# Anderson's bound from overlapping clusters, with boundary terms: 6 electrons in 6 orbitals of the molecule [SiH2]=C(S)C1=CO1

The molecule C₃H₄OSSi (SMILES [SiH2]=C(S)C1=CO1, with its heavy atoms numbered from the left). Bond lengths in Å: Si–C2 1.79; C4–C5 1.31; Si–H8 1.45. We keep 6 electrons in 6 atom-centred combinations of RHF/6-31G orbitals, and freeze the other 54. They are 1 = sp(Si→H8), 2 = s(H8), 3 = p(Si), 4 = p(C2), 5 = p(C4), 6 = p(C5). Only the Coulomb integrals (pp|qq) and the larger exchange integrals (pq|pq) are kept, and the mean field of the others is included in h. Off-diagonal elements of h that are smaller than 40 millihartree are dropped.

H = Σ h_pq E_pq + ½ Σ (pq|rs) (E_pq E_rs − δ_qr E_ps), where E_pq = a†_p↑ a_q↑ + a†_p↓ a_q↓. It is defined by these rounded integrals, in units of 5 millihartree, with h_pq = h_qp and (pq|rs) = (qp|rs) = (rs|pq). Any others are zero.
h11 = −318, h22 = −325, h33 = −290, h44 = −329, h55 = −325, h66 = −279, h12 = −63, h34 = −18, h45 = −31, h56 = −29
(11|11) = 98, (11|22) = 80, (11|33) = 74, (11|44) = 48, (11|55) = 37, (11|66) = 26, (22|22) = 164, (22|33) = 56, (22|44) = 37, (22|55) = 32, (22|66) = 24, (33|33) = 74, (33|44) = 50, (33|55) = 36, (33|66) = 25, (44|44) = 123, (44|55) = 66, (44|66) = 38, (55|55) = 132, (55|66) = 67, (66|66) = 125
(13|13) = 10

Proved bounds are rounded outwards, and the gaps between them come from the printed numbers. Means, estimates and other approximate numbers below are rounded one at a time, so a list of them can miss its exact total in the last digit, and one that shows as zero may just be small. The bounds and gains that are used to compare choices come from unrounded coefficients, so a proof with rounded ones can differ from them. Choices that are combined are tuned again together, so their gains do not simply add.

The aim is to bound the lowest energy E of 6 electrons from below. If H is a sum of terms H_c on small clusters, and each has the lowest level e_c, then every H_c − e_c is a sum of squares, and E ≥ Σ e_c. Let z1 = E_11 − 1 be the excess of electrons in orbital 1, S1 its spin, T12 = E_12 + E_21 a hop and P12 = (E_12² + E_21²)/2 a pair hop, and so on.

## A trial state

For an upper bound use a Gutzwiller state ψ. Start from the determinant with these molecular orbitals, given as unnormalized combinations of orbitals 1 to 6:
two electrons in each of (24, 25, 0, 0, 0, 0), (0, 0, 50, 48, 20, −1) and (0, 0, −14, 3, 27, 50)
Expand it in occupations of the original orbitals, and multiply each term by g_p for every doubly occupied p, with g = (0.8, 0.8, 0.35, 0.75, 0.85, 0.4).
Summing exactly over its determinants gives ⟨z⟩ ≈ (−0.03, 0.03, −0.11, 0.07, −0.06, 0.10) and E ≤ −1346.55.

## Making H short-ranged

Choose a few clusters so that every hop and exchange integral lies in one, preferring those whose couplings are strong and share an orbital: A = {1, 2, 3, 4} and B = {3, 4, 5, 6}. We allow at most three clusters of four orbitals, and stop sooner if an extra one would add little in that respect.
In terms of the z, H has the constant −1175, the linear terms −9 z1 − 14 z2 − 17 z3 − 28.5 z4 − 21 z5 − 36.5 z6, and the repulsion ½ Σ J_pq z_p z_q, with J_pq = (pp|qq) − ½ (pq|pq) for p ≠ q and J_pp = (pp|pp). An exchange integral also contributes (pq|pq)(P_pq − 2 S_p·S_q). The repulsion reaches beyond the clusters, so split it into a part that fits inside them and a long-ranged part W(z) that is a sum of squares when the charges add up to zero. The more is kept inside, the less is lost with W. Tuned numerically for clusters that share each term equally, and rounded, the part inside is
21.2 z1² + 48.9 z2² + 32.9 z3² − 12.8 z4² + 38.1 z5² + 55.9 z6² + 20.3 z1 z2 + 51.3 z1 z3 − 37.2 z1 z4 + 42.1 z2 z3 − 43.6 z2 z4 − 28.2 z3 z4 + 4.4 z3 z5 + 15.1 z3 z6 − 36.1 z4 z5 − 41.4 z4 z6 + 34.6 z5 z6
Exact elimination shows that the rest, W, is nonnegative for charges that add up to zero. So W(z − m) ≥ 0 for m = (0, 0, −0.1, 0.1, −0.1, 0.1), which is near ⟨z⟩ and has the same sum as z. Dropping that square leaves W(z) − W(z − m), which has at most a constant and terms that are linear in z. Since Σ z = 0, we can also take a tuned chemical potential μ = −22.8 from every linear term and put it in the constant, which matters because the number of electrons in a cluster is not fixed. Then
H ≥ −1175.013 + 19.45 z1 + 14.67 z2 + 10.63 z3 − 0.93 z4 + 6.51 z5 − 8.67 z6 + 21.2 z1² + 48.9 z2² + 32.9 z3² − 12.8 z4² + 38.1 z5² + 55.9 z6² + 20.3 z1 z2 + 51.3 z1 z3 − 37.2 z1 z4 + 42.1 z2 z3 − 43.6 z2 z4 − 28.2 z3 z4 + 4.4 z3 z5 + 15.1 z3 z6 − 36.1 z4 z5 − 41.4 z4 z6 + 34.6 z5 z6 − 63 T12 − 20 S1·S3 + 10 P13 − 18 T34 − 31 T45 − 29 T56

## Equal shares

Divide each term about equally among the clusters that contain it:
HA = 19.45 z1 + 14.67 z2 + 5.3 z3 − 0.5 z4 + 21.2 z1² + 48.9 z2² + 16.4 z3² − 6.4 z4² + 20.3 z1 z2 − 63 T12 + 51.3 z1 z3 − 20 S1·S3 + 10 P13 − 37.2 z1 z4 + 42.1 z2 z3 − 43.6 z2 z4 − 14.1 z3 z4 − 9 T34
HB = 5.33 z3 − 0.43 z4 + 6.51 z5 − 8.67 z6 + 16.5 z3² − 6.4 z4² + 38.1 z5² + 55.9 z6² − 14.1 z3 z4 − 9 T34 + 4.4 z3 z5 + 15.1 z3 z6 − 36.1 z4 z5 − 31 T45 − 41.4 z4 z6 + 34.6 z5 z6 − 29 T56

| cluster | lowest level, rounded down, with its three best numbers of electrons |
| --- | --- |
| A | −113.7 with 2 (singlet); −113.74 with 4 (singlet); −113.75 with 5 (doublet) |
| B | −59.35 with 3 (doublet); −61.17 with 4 (singlet); −61.14 with 5 (doublet) |

So E ≥ −1175.013 − 113.75 − 61.17 = −1349.933.

## Where the clusters disagree

The bound can be low because we dropped a square, or because the separate ground states of the clusters fail to fit together into one state of all the electrons. To fit, they must at least agree about the orbitals that they share. We compare seven types of operator on those orbitals: charges, squared charges, products of charges, hops, spin couplings, pair hops and hops times charges, by which we mean (z_p + z_q) T_pq. Here are the means in those ground states, for up to three operators of each type, on which they differ most.

| operator | in each cluster | in ψ |
| --- | --- | --- |
| z3 | 0.08 in A, −0.14 in B | −0.11 |
| z4 | 0.92 in A, 0.11 in B | 0.07 |
| z3² | 0.08 in A, 0.27 in B | 0.24 |
| z4² | 0.92 in A, 0.33 in B | 0.30 |
| z3 z4 | 0.00 in A, −0.21 in B | −0.18 |
| T34 | 0.53 in A, 1.44 in B | 1.47 |
| S3·S4 | 0.00 in A, −0.39 in B | −0.47 |
| P34 | 0.00 in A, 0.17 in B | 0.16 |
| (z3 + z4) T34 | 0.53 in A, −0.05 in B | −0.04 |

Adding x times an operator to one cluster and taking it from another leaves the sum unchanged. To first order it raises the bound by x times the difference of the means, so it should be added where its mean is larger. But that holds only until another level of a cluster becomes its lowest, which can be almost at once, as tuning μ tends to leave two levels nearly tied. So the means are only a guide. Even operators that aren't in H can be moved.

Here is the bound when some types of operator may be moved in the best way, with μ and the split of the repulsion tuned again each time (computed, not proved). With exactly equal shares it is about −1349.81, and all the types together would give about −1348.83. To find which of them matter, add them one at a time, best first. Stop at four, or once all the rest would gain less than 1 millihartree or 8% of the remaining gap to the upper bound. Besides rounding, two things can make a proof fall short of these bounds: its tuning favours small coefficients, and leaves W a safety margin.

Alone: charges, −1349.77; squared charges, −1349.78; products of charges, −1349.80; hops, −1349.75; spin couplings, −1349.28; pair hops, −1349.79; hops times charges, −1349.78. Take the spin couplings.

Adding next: charges, −1349.27; squared charges, −1348.97; products of charges, −1348.98; hops, −1348.92; pair hops, −1348.94; hops times charges, −1349.28. Take the hops.

## A second bound

Tuned again for that choice, and rounded, the part inside is
7 z1² + 42.8 z2² + 21.9 z3² + 4.9 z4² + 44.8 z5² + 51.7 z6² + 37.1 z1 z3 − 24.8 z1 z4 + 28.1 z2 z3 − 31.4 z2 z4 − 21.6 z3 z4 − 11.7 z4 z5 − 28.1 z4 z6 + 37 z5 z6
Exact elimination shows that the new W is also nonnegative for charges that add up to zero. With the same m, and μ = −23,
H ≥ −1175.015 + 16.99 z1 + 12.25 z2 + 9.04 z3 − 2.5 z4 + 4.93 z5 − 10.23 z6 + 7 z1² + 42.8 z2² + 21.9 z3² + 4.9 z4² + 44.8 z5² + 51.7 z6² + 37.1 z1 z3 − 24.8 z1 z4 + 28.1 z2 z3 − 31.4 z2 z4 − 21.6 z3 z4 − 11.7 z4 z5 − 28.1 z4 z6 + 37 z5 z6 − 63 T12 − 20 S1·S3 + 10 P13 − 18 T34 − 31 T45 − 29 T56

Letting the spin couplings and hops move, and rounding, gives
HA = 16.99 z1 + 12.25 z2 + 4.5 z3 − 1.3 z4 + 7 z1² + 42.8 z2² + 10.9 z3² + 2.5 z4² − 63 T12 + 37.1 z1 z3 − 20 S1·S3 + 10 P13 − 24.8 z1 z4 + 28.1 z2 z3 − 31.4 z2 z4 − 10.8 z3 z4 − 6.9 T34 − 7.7 S3·S4
HB = 4.54 z3 − 1.2 z4 + 4.93 z5 − 10.23 z6 + 11 z3² + 2.4 z4² + 44.8 z5² + 51.7 z6² − 10.8 z3 z4 − 11.1 T34 + 7.7 S3·S4 − 11.7 z4 z5 − 31 T45 − 28.1 z4 z6 + 37 z5 z6 − 29 T56

| cluster | lowest level, rounded down, with its three best numbers of electrons |
| --- | --- |
| A | −105.82 with 3 (doublet); −105.91 with 4 (triplet); −105.86 with 5 (doublet) |
| B | −57.55 with 3 (doublet); −68.15 with 4 (singlet); −59.68 with 5 (doublet) |

So E ≥ −1175.015 − 105.91 − 68.15 = −1349.075.

The lower bound is at most 2.53 below the upper bound. Evaluating each nonnegative part in ψ shows where that slack lies.

| part | slack |
| --- | --- |
| the dropped square W(z − m) | 0.97 |
| cluster A, above its lowest level | 0.55 |
| cluster B, above its lowest level | 1.00 |
| rounding of the total and of the rows above | 0.01 |

## Result

So, rounding outwards, −1349.08 ≤ E ≤ −1346.55 is proved for this Hamiltonian. The window is 2.53 wide (about 13 millihartree). Diagonalizing in floating point gives E ≈ −1347.86, which isn't part of the proof.

# The same method for 6 electrons in 6 orbitals of the molecule [SiH2]=C(S)C1=CO1 with its Si–H8 bond stretched to 1.90 Å

The molecule C₃H₄OSSi (SMILES [SiH2]=C(S)C1=CO1, with its heavy atoms numbered from the left), with its Si–H8 bond stretched from 1.45 to 1.90 Å. Bond lengths in Å: Si–C2 1.79; C4–C5 1.31. We keep 6 electrons in 6 atom-centred combinations of RHF/6-31G orbitals, and freeze the other 54. They are 1 = sp(Si→H8), 2 = s(H8), 3 = p(Si), 4 = p(C2), 5 = p(C4), 6 = p(C5). Only the Coulomb integrals (pp|qq) and the larger exchange integrals (pq|pq) are kept, and the mean field of the others is included in h. Off-diagonal elements of h that are smaller than 40 millihartree are dropped.

H = Σ h_pq E_pq + ½ Σ (pq|rs) (E_pq E_rs − δ_qr E_ps), where E_pq = a†_p↑ a_q↑ + a†_p↓ a_q↓. It is defined by these rounded integrals, in units of 5 millihartree, with h_pq = h_qp and (pq|rs) = (qp|rs) = (rs|pq). Any others are zero.
h11 = −315, h22 = −296, h33 = −281, h44 = −326, h55 = −323, h66 = −278, h12 = −37, h34 = −18, h45 = −30, h56 = −29
(11|11) = 96, (11|22) = 67, (11|33) = 72, (11|44) = 47, (11|55) = 36, (11|66) = 26, (22|22) = 143, (22|33) = 47, (22|44) = 33, (22|55) = 30, (22|66) = 23, (33|33) = 74, (33|44) = 50, (33|55) = 36, (33|66) = 25, (44|44) = 123, (44|55) = 66, (44|66) = 38, (55|55) = 132, (55|66) = 67, (66|66) = 125
(13|13) = 9

The aim is to bound the lowest energy E of 6 electrons from below.

## A trial state

For an upper bound use a Gutzwiller state ψ. Start from the determinant with these molecular orbitals, given as unnormalized combinations of orbitals 1 to 6:
two electrons in each of (1, 1, 0, 0, 0, 0), (0, 0, 20, 19, 8, 0) and (0, 0, −5, 1, 11, 20)
Expand it in occupations of the original orbitals, and multiply each term by g_p for every doubly occupied p, with g = (0.7, 0.7, 0.35, 0.75, 0.85, 0.4).
Summing exactly over its determinants gives ⟨z⟩ ≈ (0.00, 0.00, −0.11, 0.07, −0.05, 0.10) and E ≤ −1280.14.

## Making H short-ranged

Choose a few clusters so that every hop and exchange integral lies in one, preferring those whose couplings are strong and share an orbital: A = {1, 2, 3, 4} and B = {3, 4, 5, 6}. We allow at most three clusters of four orbitals, and stop sooner if an extra one would add little in that respect.
In terms of the z, H has the constant −1160.5, the linear terms −23.5 z1 − 24.5 z2 − 18.5 z3 − 30.5 z4 − 22 z5 − 36.5 z6, and the repulsion ½ Σ J_pq z_p z_q, with J_pq = (pp|qq) − ½ (pq|pq) for p ≠ q and J_pp = (pp|pp). An exchange integral also contributes (pq|pq)(P_pq − 2 S_p·S_q). The repulsion reaches beyond the clusters, so split it into a part that fits inside them and a long-ranged part W(z) that is a sum of squares when the charges add up to zero. Tuned numerically for clusters that share each term equally, and rounded, the part inside is
28.7 z1² + 49.7 z2² + 32 z3² − 10.6 z4² + 38.2 z5² + 51.8 z6² + 27.2 z1 z2 + 51.6 z1 z3 − 34.2 z1 z4 + 36.2 z2 z3 − 42.6 z2 z4 − 26.9 z3 z4 + 3.5 z3 z5 + 10.3 z3 z6 − 33.8 z4 z5 − 43.2 z4 z6 + 30.5 z5 z6
Exact elimination shows that the rest, W, is nonnegative for charges that add up to zero. So W(z − m) ≥ 0 for m = (0, 0, −0.1, 0.1, −0.1, 0.1), which is near ⟨z⟩ and has the same sum as z. Dropping that square leaves W(z) − W(z − m), which has at most a constant and terms that are linear in z. Since Σ z = 0, we can also take a tuned chemical potential μ = −24.4 from every linear term and put it in the constant, which matters because the number of electrons in a cluster is not fixed. Then
H ≥ −1160.514 + 6.43 z1 + 5.68 z2 + 10.81 z3 − 1.23 z4 + 7.22 z5 − 6.96 z6 + 28.7 z1² + 49.7 z2² + 32 z3² − 10.6 z4² + 38.2 z5² + 51.8 z6² + 27.2 z1 z2 + 51.6 z1 z3 − 34.2 z1 z4 + 36.2 z2 z3 − 42.6 z2 z4 − 26.9 z3 z4 + 3.5 z3 z5 + 10.3 z3 z6 − 33.8 z4 z5 − 43.2 z4 z6 + 30.5 z5 z6 − 37 T12 − 18 S1·S3 + 9 P13 − 18 T34 − 30 T45 − 29 T56

## Equal shares

Divide each term about equally among the clusters that contain it:
HA = 6.43 z1 + 5.68 z2 + 5.4 z3 − 0.6 z4 + 28.7 z1² + 49.7 z2² + 16 z3² − 5.3 z4² + 27.2 z1 z2 − 37 T12 + 51.6 z1 z3 − 18 S1·S3 + 9 P13 − 34.2 z1 z4 + 36.2 z2 z3 − 42.6 z2 z4 − 13.4 z3 z4 − 9 T34
HB = 5.41 z3 − 0.63 z4 + 7.22 z5 − 6.96 z6 + 16 z3² − 5.3 z4² + 38.2 z5² + 51.8 z6² − 13.5 z3 z4 − 9 T34 + 3.5 z3 z5 + 10.3 z3 z6 − 33.8 z4 z5 − 30 T45 − 43.2 z4 z6 + 30.5 z5 z6 − 29 T56

| cluster | lowest level, rounded down, with its three best numbers of electrons |
| --- | --- |
| A | −62.96 with 2 (singlet); −62.56 with 3 (doublet); −63.04 with 4 (singlet) |
| B | −58.09 with 3 (doublet); −60.14 with 4 (singlet); −60.24 with 5 (doublet) |

So E ≥ −1160.514 − 63.04 − 60.24 = −1283.794.

## Where the clusters disagree

The bound can be low because we dropped a square, or because the separate ground states of the clusters fail to fit together into one state of all the electrons. Here are the means in those ground states, for up to three operators of each type, on which they differ most.

| operator | in each cluster | in ψ |
| --- | --- | --- |
| z3 | −0.08 in A, 0.05 in B | −0.11 |
| z4 | 0.08 in A, 0.77 in B | 0.07 |
| z3² | 0.23 in A, 0.06 in B | 0.24 |
| z4² | 0.23 in A, 0.78 in B | 0.29 |
| z3 z4 | −0.23 in A, 0.00 in B | −0.19 |
| T34 | 1.65 in A, 0.47 in B | 1.50 |
| S3·S4 | −0.57 in A, −0.01 in B | −0.48 |
| P34 | 0.22 in A, 0.01 in B | 0.17 |
| (z3 + z4) T34 | 0.00 in A, 0.39 in B | −0.05 |

Here is the bound when some types of operator may be moved in the best way, with μ and the split of the repulsion tuned again each time (computed, not proved). With exactly equal shares it is about −1283.55, and all the types together would give about −1282.64.

Alone: charges, −1283.47; squared charges, −1283.47; products of charges, −1283.55; hops, −1283.47; spin couplings, −1283.03; pair hops, −1283.51; hops times charges, −1283.54. Take the spin couplings.

Adding next: charges, −1283.03; squared charges, −1282.76; products of charges, −1282.76; hops, −1282.72; pair hops, −1282.74; hops times charges, −1283.03. Take the hops.

## A second bound

Tuned again for that choice, and rounded, the part inside is
12.9 z1² + 39.4 z2² + 22.7 z3² + 5.2 z4² + 44.1 z5² + 50.9 z6² + 1.2 z1 z2 + 37.8 z1 z3 − 23.8 z1 z4 + 22.4 z2 z3 − 32.4 z2 z4 − 20.5 z3 z4 − 12.1 z4 z5 − 28.7 z4 z6 + 35.2 z5 z6
Exact elimination shows that the new W is also nonnegative for charges that add up to zero. With the same m, and μ = −24.5,
H ≥ −1160.514 + 4.11 z1 + 3.38 z2 + 9.09 z3 − 2.93 z4 + 5.51 z5 − 8.69 z6 + 12.9 z1² + 39.4 z2² + 22.7 z3² + 5.2 z4² + 44.1 z5² + 50.9 z6² + 1.2 z1 z2 + 37.8 z1 z3 − 23.8 z1 z4 + 22.4 z2 z3 − 32.4 z2 z4 − 20.5 z3 z4 − 12.1 z4 z5 − 28.7 z4 z6 + 35.2 z5 z6 − 37 T12 − 18 S1·S3 + 9 P13 − 18 T34 − 30 T45 − 29 T56

Letting the spin couplings and hops move, and rounding, gives
HA = 4.11 z1 + 3.38 z2 + 4.5 z3 − 1.5 z4 + 12.9 z1² + 39.4 z2² + 11.3 z3² + 2.6 z4² + 1.2 z1 z2 − 37 T12 + 37.8 z1 z3 − 18 S1·S3 + 9 P13 − 23.8 z1 z4 + 22.4 z2 z3 − 32.4 z2 z4 − 10.3 z3 z4 − 7.1 T34 − 7.9 S3·S4
HB = 4.59 z3 − 1.43 z4 + 5.51 z5 − 8.69 z6 + 11.4 z3² + 2.6 z4² + 44.1 z5² + 50.9 z6² − 10.2 z3 z4 − 10.9 T34 + 7.9 S3·S4 − 12.1 z4 z5 − 30 T45 − 28.7 z4 z6 + 35.2 z5 z6 − 29 T56

| cluster | lowest level, rounded down, with its three best numbers of electrons |
| --- | --- |
| A | −55.43 with 2 (singlet); −55.44 with 4 (singlet); −55.44 with 5 (doublet) |
| B | −56.13 with 3 (doublet); −66.85 with 4 (singlet); −58.2 with 5 (doublet) |

So E ≥ −1160.514 − 55.44 − 66.85 = −1282.804.

The lower bound is at most 2.67 below the upper bound.

| part | slack |
| --- | --- |
| the dropped square W(z − m) | 0.90 |
| cluster A, above its lowest level | 0.69 |
| cluster B, above its lowest level | 1.07 |
| rounding of the total and of the rows above | 0.01 |

## Result

So, rounding outwards, −1282.81 ≤ E ≤ −1280.14 is proved for this Hamiltonian. The window is 2.67 wide (about 13 millihartree). Diagonalizing in floating point gives E ≈ −1281.66, which isn't part of the proof.

# The same method for 6 electrons in 6 orbitals of the molecule [SiH2]=C(S)C1=CO1 with its Si–H8 bond stretched to 3.20 Å

The molecule C₃H₄OSSi (SMILES [SiH2]=C(S)C1=CO1, with its heavy atoms numbered from the left), with its Si–H8 bond stretched from 1.45 to 3.20 Å. Bond lengths in Å: Si–C2 1.79; C4–C5 1.31. We keep 6 electrons in 6 atom-centred combinations of RHF/6-31G orbitals, and freeze the other 54. They are 1 = sp(Si→H8), 2 = s(H8), 3 = p(Si), 4 = p(C2), 5 = p(C4), 6 = p(C5). Only the Coulomb integrals (pp|qq) and the larger exchange integrals (pq|pq) are kept, and the mean field of the others is included in h. Off-diagonal elements of h that are smaller than 40 millihartree are dropped.

H = Σ h_pq E_pq + ½ Σ (pq|rs) (E_pq E_rs − δ_qr E_ps), where E_pq = a†_p↑ a_q↑ + a†_p↓ a_q↓. It is defined by these rounded integrals, in units of 5 millihartree, with h_pq = h_qp and (pq|rs) = (qp|rs) = (rs|pq). Any others are zero.
h11 = −290, h22 = −241, h33 = −265, h44 = −320, h55 = −318, h66 = −276, h12 = −11, h34 = −18, h45 = −30, h56 = −29
(11|11) = 86, (11|22) = 43, (11|33) = 67, (11|44) = 45, (11|55) = 35, (11|66) = 26, (22|22) = 119, (22|33) = 33, (22|44) = 26, (22|55) = 25, (22|66) = 21, (33|33) = 74, (33|44) = 50, (33|55) = 36, (33|66) = 25, (44|44) = 123, (44|55) = 66, (44|66) = 38, (55|55) = 132, (55|66) = 67, (66|66) = 125
(13|13) = 8

The aim is to bound the lowest energy E of 6 electrons from below.

## A trial state

For an upper bound use a Gutzwiller state ψ. Start from the determinant with these molecular orbitals, given as unnormalized combinations of orbitals 1 to 6:
two electrons in each of (50, 48, −1, 0, 0, 0), (0, 0, 50, 48, 19, 0) and (0, 0, −14, 3, 27, 50)
Expand it in occupations of the original orbitals, and multiply each term by g_p for every doubly occupied p, with g = (0.35, 0.35, 0.35, 0.75, 0.9, 0.4).
Summing exactly over its determinants gives ⟨z⟩ ≈ (0.01, −0.01, −0.11, 0.08, −0.06, 0.09) and E ≤ −1185.67.

## Making H short-ranged

Choose a few clusters so that every hop and exchange integral lies in one, preferring those whose couplings are strong and share an orbital: A = {1, 2, 3, 4} and B = {3, 4, 5, 6}. We allow at most three clusters of four orbitals, and stop sooner if an extra one would add little in that respect.
In terms of the z, H has the constant −1111, the linear terms −35 z1 − 33.5 z2 − 21 z3 − 33.5 z4 − 23 z5 − 36.5 z6, and the repulsion ½ Σ J_pq z_p z_q, with J_pq = (pp|qq) − ½ (pq|pq) for p ≠ q and J_pp = (pp|pp). An exchange integral also contributes (pq|pq)(P_pq − 2 S_p·S_q). The repulsion reaches beyond the clusters, so split it into a part that fits inside them and a long-ranged part W(z) that is a sum of squares when the charges add up to zero. Tuned numerically for clusters that share each term equally, and rounded, the part inside is
36 z1² + 53.7 z2² + 17 z3² + 0.8 z4² + 36.1 z5² + 43.3 z6² + 34 z1 z2 + 37 z1 z3 − 21.1 z1 z4 + 15.5 z2 z3 − 30.6 z2 z4 − 30.6 z3 z4 − 13.7 z3 z5 − 13.3 z3 z6 − 24.5 z4 z5 − 40.4 z4 z6 + 19.7 z5 z6
Exact elimination shows that the rest, W, is nonnegative for charges that add up to zero. So W(z − m) ≥ 0 for m = (0, 0, −0.1, 0.1, −0.1, 0.1), which is near ⟨z⟩ and has the same sum as z. Dropping that square leaves W(z) − W(z − m), which has at most a constant and terms that are linear in z. Since Σ z = 0, we can also take a tuned chemical potential μ = −25.9 from every linear term and put it in the constant, which matters because the number of electrons in a cluster is not fixed. Then
H ≥ −1111.012 − 5.99 z1 − 4.09 z2 + 7.82 z3 − 4.73 z4 + 5.73 z5 − 7.48 z6 + 36 z1² + 53.7 z2² + 17 z3² + 0.8 z4² + 36.1 z5² + 43.3 z6² + 34 z1 z2 + 37 z1 z3 − 21.1 z1 z4 + 15.5 z2 z3 − 30.6 z2 z4 − 30.6 z3 z4 − 13.7 z3 z5 − 13.3 z3 z6 − 24.5 z4 z5 − 40.4 z4 z6 + 19.7 z5 z6 − 11 T12 − 16 S1·S3 + 8 P13 − 18 T34 − 30 T45 − 29 T56

## Equal shares

Divide each term about equally among the clusters that contain it:
HA = −5.99 z1 − 4.09 z2 + 3.9 z3 − 2.4 z4 + 36 z1² + 53.7 z2² + 8.5 z3² + 0.4 z4² + 34 z1 z2 − 11 T12 + 37 z1 z3 − 16 S1·S3 + 8 P13 − 21.1 z1 z4 + 15.5 z2 z3 − 30.6 z2 z4 − 15.3 z3 z4 − 9 T34
HB = 3.92 z3 − 2.33 z4 + 5.73 z5 − 7.48 z6 + 8.5 z3² + 0.4 z4² + 36.1 z5² + 43.3 z6² − 15.3 z3 z4 − 9 T34 − 13.7 z3 z5 − 13.3 z3 z6 − 24.5 z4 z5 − 30 T45 − 40.4 z4 z6 + 19.7 z5 z6 − 29 T56

| cluster | lowest level, rounded down, with its three best numbers of electrons |
| --- | --- |
| A | −17.92 with 2 (singlet); −18.79 with 4 (singlet); −18.93 with 5 (doublet) |
| B | −60.38 with 2 (singlet); −60.37 with 4 (singlet); −60.38 with 5 (doublet) |

So E ≥ −1111.012 − 18.93 − 60.38 = −1190.322.

## Where the clusters disagree

The bound can be low because we dropped a square, or because the separate ground states of the clusters fail to fit together into one state of all the electrons. Here are the means in those ground states, for up to three operators of each type, on which they differ most.

| operator | in each cluster | in ψ |
| --- | --- | --- |
| z3 | −0.85 in A, −0.99 in B | −0.11 |
| z4 | 0.92 in A, −0.76 in B | 0.08 |
| z3² | 0.92 in A, 0.99 in B | 0.24 |
| z4² | 0.92 in A, 0.76 in B | 0.29 |
| z3 z4 | −0.85 in A, 0.74 in B | −0.18 |
| T34 | 0.76 in A, 0.11 in B | 1.48 |
| S3·S4 | −0.06 in A, 0.00 in B | −0.47 |
| P34 | 0.05 in A, 0.00 in B | 0.17 |
| (z3 + z4) T34 | 0.00 in A, −0.11 in B | −0.03 |

Here is the bound when some types of operator may be moved in the best way, with μ and the split of the repulsion tuned again each time (computed, not proved). With exactly equal shares it is about −1190.10, and all the types together would give about −1189.29.

Alone: charges, −1190.06; squared charges, −1189.63; products of charges, −1190.02; hops, −1189.95; spin couplings, −1189.45; pair hops, −1190.04; hops times charges, −1190.06. Take the spin couplings.

## A second bound

Tuned again for that choice, and rounded, the part inside is
44.1 z1² + 62.5 z2² + 22.3 z3² + 0.4 z4² + 28.7 z5² + 35.3 z6² + 51 z1 z2 + 50.1 z1 z3 − 14.1 z1 z4 + 29 z2 z3 − 23.6 z2 z4 − 25.6 z3 z4 − 15.8 z3 z5 − 15.8 z3 z6 − 32.3 z4 z5 − 48.9 z4 z6 + 4.2 z5 z6
Exact elimination shows that the new W is also nonnegative for charges that add up to zero. With the same m, and μ = −27,
H ≥ −1111.015 − 4.28 z1 − 2.34 z2 + 9.52 z3 − 2.98 z4 + 7.47 z5 − 5.73 z6 + 44.1 z1² + 62.5 z2² + 22.3 z3² + 0.4 z4² + 28.7 z5² + 35.3 z6² + 51 z1 z2 + 50.1 z1 z3 − 14.1 z1 z4 + 29 z2 z3 − 23.6 z2 z4 − 25.6 z3 z4 − 15.8 z3 z5 − 15.8 z3 z6 − 32.3 z4 z5 − 48.9 z4 z6 + 4.2 z5 z6 − 11 T12 − 16 S1·S3 + 8 P13 − 18 T34 − 30 T45 − 29 T56

Letting the spin couplings move, and rounding, gives
HA = −4.28 z1 − 2.34 z2 + 4.8 z3 − 1.5 z4 + 44.1 z1² + 62.5 z2² + 11.2 z3² + 0.2 z4² + 51 z1 z2 − 11 T12 + 50.1 z1 z3 − 16 S1·S3 + 8 P13 − 14.1 z1 z4 + 29 z2 z3 − 23.6 z2 z4 − 12.8 z3 z4 − 9 T34 − 7.3 S3·S4
HB = 4.72 z3 − 1.48 z4 + 7.47 z5 − 5.73 z6 + 11.1 z3² + 0.2 z4² + 28.7 z5² + 35.3 z6² − 12.8 z3 z4 − 9 T34 + 7.3 S3·S4 − 15.8 z3 z5 − 15.8 z3 z6 − 32.3 z4 z5 − 30 T45 − 48.9 z4 z6 + 4.2 z5 z6 − 29 T56

| cluster | lowest level, rounded down, with its three best numbers of electrons |
| --- | --- |
| A | −14.74 with 3 (doublet); −15 with 4 (singlet); −14.99 with 5 (doublet) |
| B | −63.51 with 1 (doublet); −61.61 with 2 (singlet); −63.53 with 4 (singlet) |

So E ≥ −1111.015 − 15 − 63.53 = −1189.545.

The lower bound is at most 3.88 below the upper bound.

| part | slack |
| --- | --- |
| the dropped square W(z − m) | 0.91 |
| cluster A, above its lowest level | 1.92 |
| cluster B, above its lowest level | 1.04 |
| rounding of the total and of the rows above | 0.01 |

## Result

So, rounding outwards, −1189.55 ≤ E ≤ −1185.67 is proved for this Hamiltonian. The window is 3.88 wide (about 19 millihartree). Diagonalizing in floating point gives E ≈ −1187.71, which isn't part of the proof.